A sum of squares for the XYZ model on a star with four arms

Each site has a spin ½ with Pauli matrices X, Y, Z, and a string is a product of these. Enclose the lowest eigenvalue E₀ of
  (a) H = X₁X₂ + X₁X₃ + X₁X₄ + X₁X₅ + Y₁Y₂ + Y₁Y₃ + Y₁Y₄ + Y₁Y₅ + Z₁Z₂ + Z₁Z₃ + Z₁Z₄ + Z₁Z₅
  (b) H = 4X₁X₂ + 4X₁X₃ + 4X₁X₄ + 4X₁X₅ + 3Y₁Y₂ + 3Y₁Y₃ + 3Y₁Y₄ + 3Y₁Y₅ + 4Z₁Z₂ + 4Z₁Z₃ + 4Z₁Z₄ + 4Z₁Z₅

Bounds are rounded outwards (lower ones down, upper ones up). Unless stated otherwise, percentages come from the rounded numbers as printed.

(a) Giving each term its own lowest eigenvalue, E₀ ≥ −12. The aim is to write the energy as a constant plus squares A†A, whose means cannot be negative. H is unchanged by the site permutations (2 3 4 5) and (2 3). Average the ground state over the group that these generate, and write ≃ between operators that then have equal means. Then H ≃ 4X₁X₂ + 4Y₁Y₂ + 4Z₁Z₂. In A†A, two strings with real coefficients leave a cross term only if they commute, and a relative factor i reverses that. Take
  A₁ = 11 + 2X₁X₂ + 2X₁X₃ + 2X₁X₄ + 2X₁X₅ + 6Y₁Y₃ + 2Y₁Y₅ + 2Z₁Z₂ + 2Z₁Z₃ + 2Z₁Z₄ + 2Z₁Z₅ − 3iY₁Z₂X₃ + 2iY₁X₂Z₃ + 3iY₁Z₃X₄ − 2iY₁X₃Z₄
    A₁†A₁ = 219 + 52X₁X₂ + 56X₁X₄ + 36X₁X₅ + 124Y₁Y₃ + 36Y₁Y₅ + 56Z₁Z₂ + 52Z₁Z₄ + 36Z₁Z₅ − 16X₂X₃ + 20X₂X₄ + 8X₂X₅ − 8Y₁Y₂ − 20Z₁X₂Z₃X₄ + 8Z₁X₂X₃Z₄ − 28X₃X₄ + 8X₃X₅ + 8X₄X₅ − 8Y₁Y₄ + 12Z₁Z₂X₃X₄ + 12Z₁Z₂X₃X₅ − 8Z₁X₂Z₃X₅ − 12Z₁Z₃X₄X₅ + 8Z₁X₃Z₄X₅ + 24Y₃Y₅ − 28Z₂Z₃ − 16Z₃Z₄ + 20Z₂Z₄ + 8Z₂Z₅ + 12X₁Z₂Z₃X₄ − 20X₁Z₂X₃Z₄ + 8Z₃Z₅ + 8Z₄Z₅ + 8X₁X₂Z₃Z₄ − 12X₁Z₂X₃Z₅ + 8X₁X₂Z₃Z₅ + 12X₁Z₃X₄Z₅ − 8X₁X₃Z₄Z₅ − 12Y₂Y₃ − 12Y₃Y₄ ≃ 219 + 144X₁X₂ + 144Y₁Y₂ + 144Z₁Z₂
Let W = A₁†A₁, and compare it with the energy term by term:
operator | coefficient in W | in 36H
X₁X₂ | 144 | 144
Y₁Y₂ | 144 | 144
Z₁Z₂ | 144 | 144
1 | 219 | 0
So 36H ≃ W − 219. As ⟨W⟩ ≥ 0, E₀ ≥ −73/12 ≥ −6.0834.

For an upper bound, start from the uniform mixture with X₁X₂ = X₁X₃ = X₁X₄ = X₁X₅ = −1. With c = cos θ and s = sin θ, U = exp(iθG/2) has U†PU = cP + i·sPG if P anticommutes with G. Apply U in turn for
  G = Z₁Y₂X₅, c₁ = 4/5, s₁ = −3/5
  G = Y₁Z₄X₅, c₂ = 15/17, s₂ = 8/17
  G = Y₁Z₃X₅, c₃ = 15/17, s₃ = 8/17
  G = Y₁X₄Z₅, c₄ = 12/13, s₄ = 5/13
Only products of the fixed strings have nonzero means in the starting state, so ⟨X₁X₂⟩ = −c₂c₃c₄ = −2700/3757, ⟨X₁X₃⟩ = −c₁c₂c₄ = −144/221, ⟨X₁X₄⟩ = −c₁c₃c₄ = −144/221, ⟨X₁X₅⟩ = −c₁c₂c₃ = −180/289, ⟨Y₁Y₂⟩ = s₁ = −3/5, ⟨Y₁Y₃⟩ = −s₃ = −8/17, ⟨Y₁Y₄⟩ = −s₂c₄ = −96/221, ⟨Y₁Y₅⟩ = −c₂s₄ = −75/221, ⟨Z₁Z₂⟩ = s₁c₂c₃c₄ = −1620/3757, ⟨Z₁Z₃⟩ = −c₁c₂s₃c₄ = −1152/3757, ⟨Z₁Z₄⟩ = −c₁s₂c₃ = −96/289, ⟨Z₁Z₅⟩ = −c₁c₃s₄ = −60/221. This gives ⟨H⟩ = −2700/3757 − 144/221 − 144/221 − 180/289 − 3/5 − 8/17 − 96/221 − 75/221 − 1620/3757 − 1152/3757 − 96/289 − 60/221 ≤ −5.8305.

Hence −6.0834 ≤ E₀ ≤ −5.8305, a gap of 4.3% of the trial energy's depth below the spectrum's mean (at 0). Numerically (uncertified) E₀ ≈ −6.0000, so the upper bound has 67% of the slack.

(b) Term by term, E₀ ≥ −44. Average as before. Then H ≃ 16X₁X₂ + 12Y₁Y₂ + 16Z₁Z₂. Take
  A₁ = X₁X₂ − X₁X₄ + iX₁Y₂Z₄ − iX₁Z₂Y₄
    A₁†A₁ = 4 − 4X₂X₄ − 4Z₂Z₄ − 4Y₂Y₄ ≃ 4 − 4X₂X₃ − 4Z₂Z₃ − 4Y₂Y₃
  A₂ = 10Z₁ + 3Z₂ + 3Z₃ + 3iY₁X₂ + 3iY₁X₃ − 3iX₁Y₄ − 3iX₁Y₅
    A₂†A₂ = 154 + 60Z₁Z₂ + 60Z₁Z₃ + 60X₁X₂ + 60X₁X₃ + 60Y₁Y₄ + 60Y₁Y₅ + 18Z₂Z₃ − 18Y₁Y₂ − 18Y₁Y₃ + 18X₂X₃ + 18Y₄Y₅ ≃ 154 + 120Z₁Z₂ + 120X₁X₂ + 84Y₁Y₂ + 18Z₂Z₃ + 18X₂X₃ + 18Y₂Y₃
Let W = 9A₁†A₁ + 2A₂†A₂:
operator | in W | in 15H
X₁X₂ | 2·120 = 240 | 240
Y₁Y₂ | 2·84 = 168 | 180
Z₁Z₂ | 2·120 = 240 | 240
X₂X₃ | 9·(−4) + 2·18 = 0 | 0
Z₂Z₃ | 9·(−4) + 2·18 = 0 | 0
Y₂Y₃ | 9·(−4) + 2·18 = 0 | 0
1 | 9·4 + 2·154 = 344 | 0
So 15H ≃ W − 344 + 12Y₁Y₂. As ⟨W⟩ ≥ 0 and no string's mean exceeds 1 in size, E₀ ≥ (−344 − 12)/15 = −356/15 ≥ −23.7334.

For an upper bound, start from the uniform mixture with X₁X₂ = X₁X₃ = X₁X₄ = X₁X₅ = −1. Apply U in turn for
  G = Z₁Y₂X₅, c₁ = 15/17, s₁ = −8/17
  G = Z₁Y₄X₅, c₂ = 15/17, s₂ = −8/17
  G = Z₁X₃Y₅, c₃ = 15/17, s₃ = −8/17
  G = Z₁Y₃X₅, c₄ = 12/13, s₄ = −5/13
Then ⟨X₁X₂⟩ = −c₂c₃c₄ = −2700/3757, ⟨X₁X₃⟩ = −c₁c₂c₃ = −3375/4913, ⟨X₁X₄⟩ = −c₁c₃c₄ = −2700/3757, ⟨X₁X₅⟩ = −c₁c₂c₄ = −2700/3757, ⟨Y₁Y₂⟩ = s₁c₂c₃c₄ = −21600/63869, ⟨Y₁Y₃⟩ = c₁c₂s₄ = −1125/3757, ⟨Y₁Y₄⟩ = c₁s₂c₃c₄ = −21600/63869, ⟨Y₁Y₅⟩ = c₁c₂s₃ = −1800/4913, ⟨Z₁Z₂⟩ = s₁ = −8/17, ⟨Z₁Z₃⟩ = c₃s₄ = −75/221, ⟨Z₁Z₄⟩ = s₂ = −8/17, ⟨Z₁Z₅⟩ = s₃c₄ = −96/221. This gives ⟨H⟩ = 4·(−2700/3757) + 4·(−3375/4913) + 4·(−2700/3757) + 4·(−2700/3757) + 3·(−21600/63869) + 3·(−1125/3757) + 3·(−21600/63869) + 3·(−1800/4913) + 4·(−8/17) + 4·(−75/221) + 4·(−8/17) + 4·(−96/221) ≤ −22.2580.

Hence −23.7334 ≤ E₀ ≤ −22.2580, a gap of 6.6% of the trial energy's depth below the spectrum's mean (at 0). Numerically E₀ ≈ −22.8242, so the lower bound has 62% of the slack. Of the unrounded lower bound's slack in the ground state, in shares rounded to add up, the squares in turn hold 0%, 37%, and the leftover terms 63%.